Bounds from concavity in the depleted Kondo model on the chain at n = 1

Spin-½ electrons move on an infinite one-dimensional lattice with sites A and B in each cell. Each site i of kind B also has a localized spin ½, labelled i′. Each cell's bonds, with the far end's cell offset in brackets, are A–B, B–A(1). Each site has two bonds.

  H = −Σ_bonds t T_ij + Σ_sites J_K S_i·S_i′,

with T_ij = Σ_σ (c†_iσ c_jσ + h.c.) and S_i the spin at i. Here t = 1; J_K = 0 on A; J_K = 1.5 on B. There is n = 1 electron per site, and e is the ground-state energy per site. Let x = 1.5 be the value of J_K where it is not zero. What do energy bounds at other values of x prove about w = ⟨∂H/∂x⟩ per site, in any ground state at x = 1.5?

Bounds on e and w are rounded outwards (lower ones down, upper ones up). Gaps come from the printed numbers.

Here w = 0.5⟨S_i·S_i′ on B⟩, averaged over equivalent terms. The ground state at x = 1.5 is a trial state at any other x, so e(x) ≤ e(1.5) + (x − 1.5)w. A lower bound at a larger x therefore limits w from below, and one at a smaller x from above.

Lower bounds come from Anderson's argument. In a symmetry-averaged state equivalent terms have equal means, so one cell of H has the same mean as any cluster operator h with the same total coefficient for each type of term. That mean is at least the lowest level of h over all particle numbers. The coefficients are optimized on the sites A0 B0 A1, and then on A0 B0 A1 B1 A2, there with T_ij and S_i·S_j allowed on further pairs, in 0.2 s a point. Sites are named by position, so B1 is site B of cell 1. Upper bounds are from matrix-product states of bond dimension up to 56. The gap between the two is given relative to the energy that the upper bound gains over uncorrelated sites, filled at random so as to minimize just the on-site terms.

At x = 1.5, with sites numbered from 1 as listed, the coefficients on three sites round to
  h = −2(T_12 + T_23)/2 + 1.5 S_2·S_2′.
With 0, 1, 2, … electrons the lowest levels are about 0.00, −2.08, −2.927, −2.927, −2.927, −2.08, 0.00. The proved minimum gives e ≥ −2.9270/2 ≥ −1.464.

At x = 3, the coefficients on three sites round to
  h = −2(T_12 + T_23)/2 + 3 S_2·S_2′.
The levels are about 0.00, −2.93, −3.328, −3.328, −3.328, −2.93, 0.00. The proved minimum gives e ≥ −3.3276/2 ≥ −1.664.

The table's other lower bounds, including all those on 5 sites, come from separate certificates that are not shown. Unless stated otherwise, what follows uses the better lower bound in each row.
x | lower bound, 3 sites | lower bound, 5 sites | upper bound | uncorrelated sites | gap
0 | −1.415 | −1.334 | – | – | –
0.375 | −1.417 | −1.337 | – | – | –
0.75 | −1.425 | −1.348 | −1.292 | −0.281 | 5.5%
1.125 | −1.441 | −1.369 | – | – | –
1.5 | −1.464 | −1.401 | −1.357 | −0.563 | 5.5%
2.25 | −1.541 | −1.498 | – | – | –
3 | −1.664 | −1.638 | −1.619 | −1.125 | 3.8%
4.5 | −2.032 | −2.024 | – | – | –
6 | −2.496 | −2.494 | – | – | –

The chords from x = 1.5 are:
  to 0: w ≤ (−1.357 + 1.334)/1.5 ≤ −0.015
  to 0.375: w ≤ (−1.357 + 1.337)/1.125 ≤ −0.017
  to 0.75: w ≤ (−1.357 + 1.348)/0.75 ≤ −0.012
  to 1.125: w ≤ (−1.357 + 1.369)/0.375 ≤ 0.032
  to 2.25: w ≥ (−1.498 + 1.357)/0.75 ≥ −0.188
  to 3: w ≥ (−1.638 + 1.357)/1.5 ≥ −0.188
  to 4.5: w ≥ (−2.024 + 1.357)/3 ≥ −0.223
  to 6: w ≥ (−2.494 + 1.357)/4.5 ≥ −0.253
So −0.188 ≤ w ≤ −0.017, from x = 3 and 0.375. The trial state has −0.117 (uncertified). With three sites the range is −0.205 to 0.039. The short chord to 1.125 is not the best, and over so small a step the gap 0.044 amounts to 0.12 in w.

At x = 0.75 the best chords go to 2.25 and 0: w ≥ (−1.498 + 1.292)/1.5 ≥ −0.138 and w ≤ (−1.292 + 1.334)/0.75 ≤ 0.056, against −0.055 in the trial state.
At x = 3 the best chords go to 4.5 and 2.25: w ≥ (−2.024 + 1.619)/1.5 ≥ −0.270 and w ≤ (−1.619 + 1.498)/0.75 ≤ −0.161, against −0.227 in the trial state.
Thus w falls by at least 0.023 from x = 0.75 to 3. Concavity also fills in the table: e(1.875) is at least the average of −1.401 and −1.498, so at least −1.450, and at most −1.357 + 0.375 × (−0.017) ≤ −1.363.